Magnetization curves of an Ising model on the checkerboard lattice, with J₁, J₂, J₂′, J₄ and J₅

The infinite checkerboard lattice consists of the integer points (x, y) with x + y odd, with metric R² = x² + y². Only symmetries that also keep the grid of points with x and y both even count. Each site has a spin σ = ±1, and H = Σ J σᵢσⱼ, counting each pair once, with couplings labelled by symmetry class.

class | R² | example | pairs per site
1 | 2 | (1,0) to (0,1) | 2
2 | 4 | (−1,0) to (1,0) | 1
2′ | 4 | (0,1) to (2,1) | 1
4 | 10 | (3,0) to (0,1) | 4
5 | 16 | (−3,0) to (1,0) | 1

Bound the least energy per site E₀ at each magnetization M from 0 to 1, for (J₁, J₂, J₂′, J₄, J₅) = (20, 11, 13, −11, 4), (3, −2, 1, 2, 1), (−10, 1, 7, 6, 4), (20, 8, −19, 9, 8), (−5, −2, 2, 2, 3), (3, 3, 2, 3, 1), (6, 2, 6, 4, 3) and (8, 8, 3, 8, 6).

With spatial averages M = ⟨σ⟩ and C = ⟨σᵢσⱼ⟩, the energy per site is E = 2J₁C₁ + J₂C₂ + J₂′C₂′ + 4J₄C₄ + J₅C₅. An inequality that holds in every state of a small cluster can be averaged over all the cluster's symmetry images. That makes it a linear constraint on these moments in any configuration, periodic or not. Below, a, b, c, … are the values on a cluster's sites, in order, and brackets give the classes of their pairs. Coexisting domains of two structures attain the chord between their points (M, E). Kanamori's method proves a chord to be E₀ by writing E minus the chord as a sum of nonnegative terms.

For (20, 11, 13, −11, 4), E = 40C₁ + 11C₂ + 13C₂′ − 44C₄ + 4C₅. A search of periodic cells suggests these structures, with moments (M, C₁, C₂, C₂′, C₄, C₅):
I: σ = −1 only where 3x + y ≡ 1, 3 mod 8 (8-site cell); (0, −1/2, 0, 0, 1/2, −1); E = −46
II: σ = −1 only where 3x + y ≡ 1 mod 8 (8-site cell); (1/2, 0, 0, 0, 1/2, 0); E = −22
III: σ = +1 everywhere; (1, 1, 1, 1, 1, 1); E = 24

On the pair a (−3,0), b (1,0) [in class 5], L₁ = ⟨(1−a)(1−b)⟩ = 1 − 2M + C₅ ≥ 0.
On the triangle a (1,0), b (−2,1), c (1,2) [ac in class 2′; ab, bc in 4], ⟨(a−b+c)²⟩ = 3 + 2C₂′ − 4C₄ ≥ 1, as the sum is odd, so L₂ = 1 + C₂′ − 2C₄ ≥ 0.
On the square a (0,−1), b (−1,0), c (1,0), d (0,1) [ab, ac, bd, cd in 1; ad, bc in 2], ⟨(a+b+c+d−1)²⟩ = 5 − 8M + 8C₁ + 4C₂ ≥ 1, so L₃ = 1 − 2M + 2C₁ + C₂ ≥ 0.
On a (0,−1), b (1,0), c (3,0), d (0,1) [ab, bd in 1; ad, bc in 2; ac, cd in 4], ⟨(a+b−c+d−1)²⟩ = 5 − 4M + 4C₁ − 4C₄ ≥ 1, so L₄ = 1 − M + C₁ − C₄ ≥ 0.
Chord I–II is exact, as E − (48M − 46) = 4L₁ + 13L₂ + 11L₃ + 18L₄ ≥ 0.
On (0,1), (2,1) [in class 2′], L₅ = ⟨(1−a)(1−b)⟩ = 1 − 2M + C₂′ ≥ 0.
On (−1,0), (1,0) [in class 2], L₆ = ⟨(1−a)(1−b)⟩ = 1 − 2M + C₂ ≥ 0.
Chord II–III is exact, as E − (92M − 68) = 4L₁ + 2L₂ + 40L₄ + 11L₅ + 11L₆ ≥ 0.

So in a field, with energy E − hM, M = 0 for 0 < h < 48, M = 1/2 for 48 < h < 92 and M = 1 for h > 92. A linear program at fixed M also bounds E₀, starting from the range that the one-site moment leaves each term alone (Fréchet's inequalities). The table gives its bound at the M of I and II as larger clusters are admitted, and the worst gap there, relative to the 46 by which I beats a random arrangement with the same M, which has E = 0.

M | 0 | 1/2 | gap
each term alone (Fréchet) | −112 | −44 | 143%
plus L on ≤ 3 sites | −86 | −31 | 87%
plus L on ≤ 4 sites | −46 | −22 | 0

For (3, −2, 1, 2, 1), E = 6C₁ − 2C₂ + C₂′ + 8C₄ + C₅. The candidates are:
IV: σ = −1 only where x ≡ 1 mod 2 (2-site cell); (0, −1, 1, 1, −1, 1); E = −14
V: σ = −1 only where y ≡ 0 mod 4 (4-site cell); (1/2, 0, 1, 0, 0, 1); E = −1
III: M = 1, E = 14

On (3,0), (0,1) [in class 4], L₇ = ⟨(1−a)(1−b)⟩ = 1 − 2M + C₄ ≥ 0.
On (1,0), (0,1) [in class 1], L₈ = ⟨(1−a)(1−b)⟩ = 1 − 2M + C₁ ≥ 0.
On (−1,0), (1,0), (3,0) [ab, bc in 2; ac in 5], (a−b+c)² ≥ 1 gives L₉ = 1 − 2C₂ + C₅ ≥ 0.
On the square a (1,0), b (0,1), c (2,1), d (1,2) [ab, ac, bd, cd in 1; ad, bc in 2′], ⟨(a+b+c+d−1)²⟩ = 5 − 8M + 8C₁ + 4C₂′ ≥ 1, so L₁₀ = 1 − 2M + 2C₁ + C₂′ ≥ 0.
Chord IV–V is exact, as E − (26M − 14) = 8L₇ + 4L₈ + L₉ + L₁₀ ≥ 0.
Chord V–III is exact, as E − (30M − 16) = L₅ + 8L₇ + 6L₈ + L₉ ≥ 0.
So M = 0 for 0 < h < 26, M = 1/2 for 26 < h < 30 and M = 1 for h > 30. At M = 0 the linear program's bound, with Fréchet's inequalities always kept, drops from −14 to −16 without L₉ and −16 without L₁₀. No other single L matters there.

For (−10, 1, 7, 6, 4), E = −20C₁ + C₂ + 7C₂′ + 24C₄ + 4C₅. The candidates are:
VI: σ = −1 only where x − y ≡ 1, 3 mod 8 (8-site cell); (0, 1/2, 0, 0, −1/2, −1); E = −26
VII: σ = −1 only where x − y ≡ 0 mod 3 (6-site cell); (1/3, 1/3, −1/3, −1/3, −1/3, −1/3); E = −56/3
III: M = 1, E = 16

On (1,0), (0,1), (2,1) [ab, ac in 1; bc in 2′], (b+c−a)² ≥ 1 gives L₁₁ = 1 − 2C₁ + C₂′ ≥ 0.
On the sites of L₂, (a+b+c)² ≥ 1 gives L₁₂ = 1 + C₂′ + 2C₄ ≥ 0.
On the sites of L₉, (a+b+c)² ≥ 1 gives L₁₃ = 1 + 2C₂ + C₅ ≥ 0.
On the sites of L₄, ⟨(a−b+c+d−1)²⟩ = 5 − 4M − 4C₁ + 4C₄ ≥ 1, so L₁₄ = 1 − M − C₁ + C₄ ≥ 0.
Chord VI–VII is exact, as E − (22M − 26) = (7/2)L₁ + (5/2)L₁₁ + (9/2)L₁₂ + (1/2)L₁₃ + 15L₁₄ ≥ 0.
Chord VII–III is exact, as E − (52M − 36) = 4L₁ + L₆ + 18L₇ + 7L₁₁ + 6L₁₄ ≥ 0.
So M = 0 for 0 < h < 22, M = 1/3 for 22 < h < 52 and M = 1 for h > 52. At M = 0 the linear program's bound drops from −26 to −31 without L₁₁, −35 without L₁₂, −27 without L₁₃ and −41 without L₁₄. No other single L matters there.

For (20, 8, −19, 9, 8), E = 40C₁ + 8C₂ − 19C₂′ + 36C₄ + 8C₅. The candidates are:
IV: M = 0, E = −79
VIII: σ = −1 only where y ≡ 1, 3 mod 6 (6-site cell); (1/3, −1/3, 1/3, 1, −1/3, 1/3); E = −39
IX: σ = −1 only where y ≡ 1, 3 mod 8 (8-site cell); (1/2, 0, 1/2, 1, 0, 0); E = −15
X: σ = −1 only where y ≡ 1 mod 6 (6-site cell); (2/3, 1/3, 1/3, 1, 1/3, 1/3); E = 35/3
III: M = 1, E = 73

On a (−2,−1), b (−3,0), c (1,0), d (1,2), e (0,3) [ab, de in 1; cd in 2′; ac, ce in 4; bc in 5; ad, be in a further class 6, with R² = 18; ae, bd in a further class 7, with R² = 20], ⟨(a+b+2c−d+e−1)²⟩ = 9 − 8M − 4C₂′ + 8C₄ + 4C₅ ≥ 1, so L₁₅ = 2 − 2M − C₂′ + 2C₄ + C₅ ≥ 0.
Chord IV–VIII is exact, as E − (120M − 79) = 8L₃ + 20L₇ + 24L₈ + 8L₁₅ + 11(1 − C₂′) ≥ 0.
On a (0,−1), b (−1,0), c (1,0), d (3,0), e (0,1), f (3,2), g (0,3), add these lines, whose means follow the arrows:
  −f − 2d − 3(a + b + c + e + g) → −18M
  ab + ac + be + ce → 4C₁
  ae + bc + cd + eg → 4C₂
  −df → −C₂′
  ad + bg + cg + ef + fg → 5C₄
  ag + bd → 2C₅
Over 2⁷ states the least sum is −8, so L₁₆ = 8 − 18M + 4C₁ + 4C₂ − C₂′ + 5C₄ + 2C₅ ≥ 0.
Chord VIII–IX is exact, as E − (144M − 87) = 18L₇ + 32L₈ + 4L₁₅ + 2L₁₆ + 13(1 − C₂′) ≥ 0.
Chord IX–X is exact, as E − (160M − 95) = 4L₁ + 26L₇ + 32L₈ + 2L₁₆ + 17(1 − C₂′) ≥ 0.
Chord X–III is exact, as E − (184M − 111) = 8L₁ + 8L₆ + 36L₇ + 40L₈ + 19(1 − C₂′) ≥ 0.
So M = 0 for 0 < h < 120, M = 1/3 for 120 < h < 144, M = 1/2 for 144 < h < 160, M = 2/3 for 160 < h < 184 and M = 1 for h > 184. At M = 0 the linear program's bound drops from −79 to −87 without L₃ and −245/3 without L₁₅. No other single L matters there.

For (−5, −2, 2, 2, 3), E = −10C₁ − 2C₂ + 2C₂′ + 8C₄ + 3C₅. The candidates are:
VI: M = 0, E = −12
XI: σ = −1 only at (0,−1), (−1,0), (1,0), (0,1), with periods (4,4), (4,−4) (16-site 2√2×2√2 cell); (1/2, 1/2, 1/2, 0, 0, 0); E = −6
III: M = 1, E = 1

On a (0,−1), b (2,−1), c (−1,0), d (3,0), e (0,1), f (2,1), g (1,2), add:
  e + f − (a + b + c + d) − 2g → −4M
  ac + bd − (ce + df) − 3(eg + fg) → −6C₁
  −2(ae + bf) → −4C₂
  2(ab + ef) → 4C₂′
  3(ag + bg) + ad + bc − (cf + de) → 6C₄
  cd → C₅
  2(cg + dg) − 2(af + be) → 0, in a further class 3, with R² = 8
Over 2⁷ states the least sum is −7, so L₁₇ = 7 − 4M − 6C₁ − 4C₂ + 4C₂′ + 6C₄ + C₅ ≥ 0.
Chord VI–XI is exact, as E − (12M − 12) = (9/4)L₁ + (1/2)L₉ + L₁₁ + (13/2)L₁₄ + (1/4)L₁₇ ≥ 0.
Chord XI–III is exact, as E − (14M − 13) = 2L₁ + L₅ + L₉ + L₁₁ + 8L₁₄ ≥ 0.
So M = 0 for 0 < h < 12, M = 1/2 for 12 < h < 14 and M = 1 for h > 14. At M = 0 the linear program's bound drops from −12 to −13 without L₉, −13 without L₁₁ and −13 without L₁₄. No other single L matters there.

For (3, 3, 2, 3, 1), E = 6C₁ + 3C₂ + 2C₂′ + 12C₄ + C₅. The candidates are:
IV: M = 0, E = −12
XII: σ = −1 only where 2x + y ≡ 1, 3 mod 6 (6-site cell); (1/3, −1/3, 1/3, 1/3, −1/3, 1/3); E = −4
XIII: σ = −1 only at (0,1), with periods (2,2), (2,−2) (4-site √2×√2 cell); (1/2, 0, 0, 0, 0, 1); E = 1
XIV: σ = −1 only where 2x + y ≡ 0 mod 6 (6-site cell); (2/3, 1/3, 1/3, 1/3, 1/3, 1/3); E = 8
III: M = 1, E = 24

On a (1,0), b (−2,1), c (0,1), d (1,2) [ac, cd in 1; ad, bc in 2′; ab, bd in 4], ⟨(a+b+c+d−1)²⟩ = 5 − 8M + 4C₁ + 4C₂′ + 4C₄ ≥ 1, so L₁₈ = 1 − 2M + C₁ + C₂′ + C₄ ≥ 0.
On the sites of L₄, ⟨(a+b+c+d−1)²⟩ = 5 − 8M + 4C₁ + 4C₂ + 4C₄ ≥ 1, so L₁₉ = 1 − 2M + C₁ + C₂ + C₄ ≥ 0.
On a (−1,0), b (3,0), c (0,1), d (2,1) [ac, bd in 1; cd in 2′; ad, bc in 4; ab in 5], ⟨(a+b+c+d−1)²⟩ = 5 − 8M + 4C₁ + 2C₂′ + 4C₄ + 2C₅ ≥ 1, so L₂₀ = 2 − 4M + 2C₁ + C₂′ + 2C₄ + C₅ ≥ 0.
Chord IV–XII is exact, as E − (24M − 12) = 6L₇ + L₁₈ + 3L₁₉ + L₂₀ ≥ 0.
On a (−1,0), b (1,0), c (3,0), d (0,1), e (2,1) [ad, bd, be, ce in 1; ab, bc in 2; de in 2′; ae, cd in 4; ac in 5], ⟨(a+b+c+d+e−2)²⟩ = 9 − 20M + 8C₁ + 4C₂ + 2C₂′ + 4C₄ + 2C₅ ≥ 1, so L₂₁ = 4 − 10M + 4C₁ + 2C₂ + C₂′ + 2C₄ + C₅ ≥ 0.
Chord XII–XIII is exact, as E − (30M − 14) = 8L₇ + L₁₈ + L₁₉ + L₂₁ ≥ 0.
On a (0,−1), b (2,−1), c (−1,0), d (1,0), e (3,0), f (0,1), g (−1,2), k (0,3), add:
  −2(b + g) − 4(a + c + d + e + f + k) → −28M
  ac + ad + bd + be + cf + df + fg + gk → 8C₁
  af + cd + de + fk → 4C₂
  ae + ag + bc + ck + dk + ef → 6C₄
  ak + ce → 2C₅
  ek − bg → 0, in class 6
Over 2⁸ states the least sum is −12, so L₂₂ = 6 − 14M + 4C₁ + 2C₂ + 3C₄ + C₅ ≥ 0.
Chord XIII–XIV is exact, as E − (42M − 20) = 2L₅ + L₆ + 9L₇ + 2L₈ + L₂₂ ≥ 0.
Chord XIV–III is exact, as E − (48M − 24) = L₁ + 2L₅ + 3L₆ + 12L₇ + 6L₈ ≥ 0.
So M = 0 for 0 < h < 24, M = 1/3 for 24 < h < 30, M = 1/2 for 30 < h < 42, M = 2/3 for 42 < h < 48 and M = 1 for h > 48.

For (6, 2, 6, 4, 3), E = 12C₁ + 2C₂ + 6C₂′ + 16C₄ + 3C₅. The candidates are:
IV: M = 0, E = −17
XII: M = 1/3, E = −17/3
XV: σ = −1 only where 2x + y ≡ 1, 3 mod 8 (8-site cell); (1/2, 0, 1/2, 0, 0, 0); E = 1
XIV: M = 2/3, E = 13
III: M = 1, E = 39

Chord IV–XII is exact, as E − (34M − 17) = L₃ + 6L₇ + 3L₁₈ + L₁₉ + 3L₂₀ ≥ 0.
Chord XII–XV is exact, as E − (40M − 19) = 8L₇ + L₁₀ + 2L₁₈ + 2L₂₀ + L₂₁ ≥ 0.
Chord XV–XIV is exact, as E − (72M − 35) = 2L₁ + 6L₅ + 13L₇ + 8L₈ + L₂₂ ≥ 0.
Chord XIV–III is exact, as E − (78M − 39) = 3L₁ + 6L₅ + 2L₆ + 16L₇ + 12L₈ ≥ 0.
So M = 0 for 0 < h < 34, M = 1/3 for 34 < h < 40, M = 1/2 for 40 < h < 72, M = 2/3 for 72 < h < 78 and M = 1 for h > 78.

For (8, 8, 3, 8, 6), E = 16C₁ + 8C₂ + 3C₂′ + 32C₄ + 6C₅. The candidates are:
IV: M = 0, E = −31
VII: M = 1/3, E = −11
XV: M = 1/2, E = 4
XIV: M = 2/3, E = 65/3
III: M = 1, E = 65

On a (0,−1), b (−3,0), c (1,0), d (0,1) [ac, cd in 1; ad in 2; ab, bd in 4; bc in 5], ⟨(a+b+c+d−1)²⟩ = 5 − 8M + 4C₁ + 2C₂ + 4C₄ + 2C₅ ≥ 1, so L₂₃ = 2 − 4M + 2C₁ + C₂ + 2C₄ + C₅ ≥ 0.
Chord IV–VII is exact, as E − (60M − 31) = 14L₇ + L₁₂ + 4L₁₉ + 2L₂₀ + 4L₂₃ ≥ 0.
On a (0,−1), b (2,−1), c (−1,0), d (1,0), e (3,0), f (0,1), g (2,1), k (1,2), add:
  −4(a + b + d + f + g) − 7(c + e) → −34M
  2(ac + be + cf + eg) + ad + bd + df + dg → 12C₁
  2(cd + de) + af + bg → 6C₂
  ab + fg → 2C₂′
  2(ae + bc + cg + ef) → 8C₄
  4ce → 4C₅
  ag + bf − (ck + ek) → 0, in class 3
Over 2⁸ states the least sum is −14, so L₂₄ = 7 − 17M + 6C₁ + 3C₂ + C₂′ + 4C₄ + 2C₅ ≥ 0.
Chord VII–XV is exact, as E − (90M − 41) = L₁ + 22L₇ + L₂₁ + 2L₂₄ ≥ 0.
Chord XV–XIV is exact, as E − (106M − 49) = 2L₁ + 3L₅ + 20L₇ + 4L₂₂ ≥ 0.
Chord XIV–III is exact, as E − (130M − 65) = 6L₁ + 3L₅ + 8L₆ + 32L₇ + 16L₈ ≥ 0.
So M = 0 for 0 < h < 60, M = 1/3 for 60 < h < 90, M = 1/2 for 90 < h < 106, M = 2/3 for 106 < h < 130 and M = 1 for h > 130. At M = 0 the linear program's bound drops from −31 to −32 without L₁₂. No other single L matters there.

The searches whose results were kept took 0.4 s, with candidate clusters and inequalities already listed.